Seven quantum particles joined as a network of 9 bonds: bounds from springs

Seven distinguishable particles of mass 1, except that number 4 has mass 4, move in the three-dimensional continuum at zero total momentum. They are bonded along 12, 13, 14, 15, 24, 26, 34, 36, 67, and H = Σpᵢ²/2mᵢ + Σ_bonds v(r), with ħ = 1. Bound the ground-state energy E for v = √r and v = r.

Bounds are rounded outwards (lower ones down, upper ones up), and the constants in their formulas in the safe direction. Percentages come from the printed numbers.

If the kinetic energy is at least Σap², with each p conjugate to its bond, then E is at least the sum of the lowest levels e(a) of ap² + v. The naive split divides each particle's 1/2m equally among its bonds. Any springs kr²/2 on the bonds give a split that wastes nothing: if their ground state has ⟨r²⟩ = (3/2)D on a bond, then a = kD²/2 and p = Σₗ⟨rₗ·r⟩pₗ/⟨r²⟩ (optimized Hall–Post). In the tables D, a and e are rounded down in turn, and sums count each bond of a row. For k = 1 the normal modes' z = ω² solve (z − 2)(z − 3)(4z⁴ − 43z³ + 139z² − 136z + 40) = 0, and are 0.576, 0.817, 2, 3, 3.88, 5.48, so Σω = ΣD ≈ 9.12.
bonds | naive a | D | a
12, 13 | 1/8 + 1/6 = 7/24 | 1.00146 | 0.50146
14 | 1/8 + 1/24 = 1/6 | 0.73866 | 0.27280
15 | 1/8 + 1/2 = 5/8 | 1.29757 | 0.84184
24, 34 | 1/6 + 1/24 = 5/24 | 0.79214 | 0.31374
26, 36 | 1/6 + 1/6 = 1/3 | 1.08692 | 0.59069
67 | 1/6 + 1/2 = 2/3 | 1.32175 | 0.87351

For v = √r, scaling gives e(a) ≥ 1.83339 a^(1/5). The best springs obey k ∝ 1/D^(3/4), solved by iteration (0.07 s) and rounded.
bond | naive e | e at k = 1 | tuned k | D | a | e
12 (×2) | 1.432 | 1.59698 | 0.77 | 1.1163 | 0.4797 | 1.58288
14 | 1.281 | 1.41391 | 1 | 0.7827 | 0.3063 | 1.44705
15 | 1.668 | 1.77133 | 0.56 | 1.7038 | 0.8128 | 1.75894
24 (×2) | 1.339 | 1.45401 | 0.94 | 0.8495 | 0.3391 | 1.47679
26 (×2) | 1.471 | 1.65016 | 0.69 | 1.2854 | 0.5700 | 1.63843
67 | 1.690 | 1.78446 | 0.54 | 1.7815 | 0.8569 | 1.77762
Summing over bonds gives E ≥ 13.123 (naive), 14.37200 (k = 1) and 14.37981 (tuned k). Parabolas α + 0.271 kr²/2 that touch v lie above it, so envelope theory gives Σα + (3/2)Σω ≤ 9.133 + 11.684 × √0.271, and E ≤ 15.216. A Gaussian with variances sD has ⟨H⟩ ≤ 2.9210/s + 11.524 s^(1/4), so E ≤ 14.445 at s = 1.01. Write it as exp(−ρ²/4s). Any function of this hyperradius ρ sees at most −0.64912∇² + 5.6540 √ρ in 18 dimensions, the operator that reproduces those terms, so E ≤ 14.432.
Thus 14.37981 ≤ E ≤ 14.432. Relative to the best upper bound, the three splits fall short by 9.1%, 0.42% and 0.36%, and the envelope misses by 5.4%. Tuning the springs closes 13% of the gap left at k = 1.

For v = r, scaling gives e(a) ≥ 2.3381 a^(1/3). The best springs obey k ∝ 1/√D, solved by iteration (0.06 s) and rounded.
bond | naive e | e at k = 1 | tuned k | D | a | e
12 (×2) | 1.550 | 1.85755 | 0.84 | 1.07555 | 0.48585 | 1.83807
14 | 1.286 | 1.51639 | 1 | 0.76733 | 0.29439 | 1.55538
15 | 1.999 | 2.20769 | 0.71 | 1.52511 | 0.82571 | 2.19350
24 (×2) | 1.386 | 1.58874 | 0.96 | 0.82859 | 0.32954 | 1.61497
26 (×2) | 1.621 | 1.96177 | 0.8 | 1.20341 | 0.57927 | 1.94905
67 | 2.042 | 2.23504 | 0.7 | 1.57171 | 0.86459 | 2.22740
Summing over bonds gives E ≥ 14.441 (naive), 16.77524 (k = 1) and 16.78046 (tuned k). Parabolas α + 0.912 kr²/2 that touch v lie above it, so envelope theory gives Σα + (3/2)Σω ≤ 5.922 + 12.411 × √0.912, and E ≤ 17.775. A Gaussian with variances sD has ⟨H⟩ ≤ 3.10263/s + 15.0854 √s, so E ≤ 16.829 at s = 0.553. Functions of its hyperradius see at most −0.689474∇² + 3.60537 ρ in 18 dimensions, so E ≤ 16.819.
Thus 16.78046 ≤ E ≤ 16.819. Relative to the best upper bound, the three splits fall short by 14%, 0.26% and 0.23%, and the envelope misses by 5.7%. Tuning the springs closes 12% of the gap left at k = 1.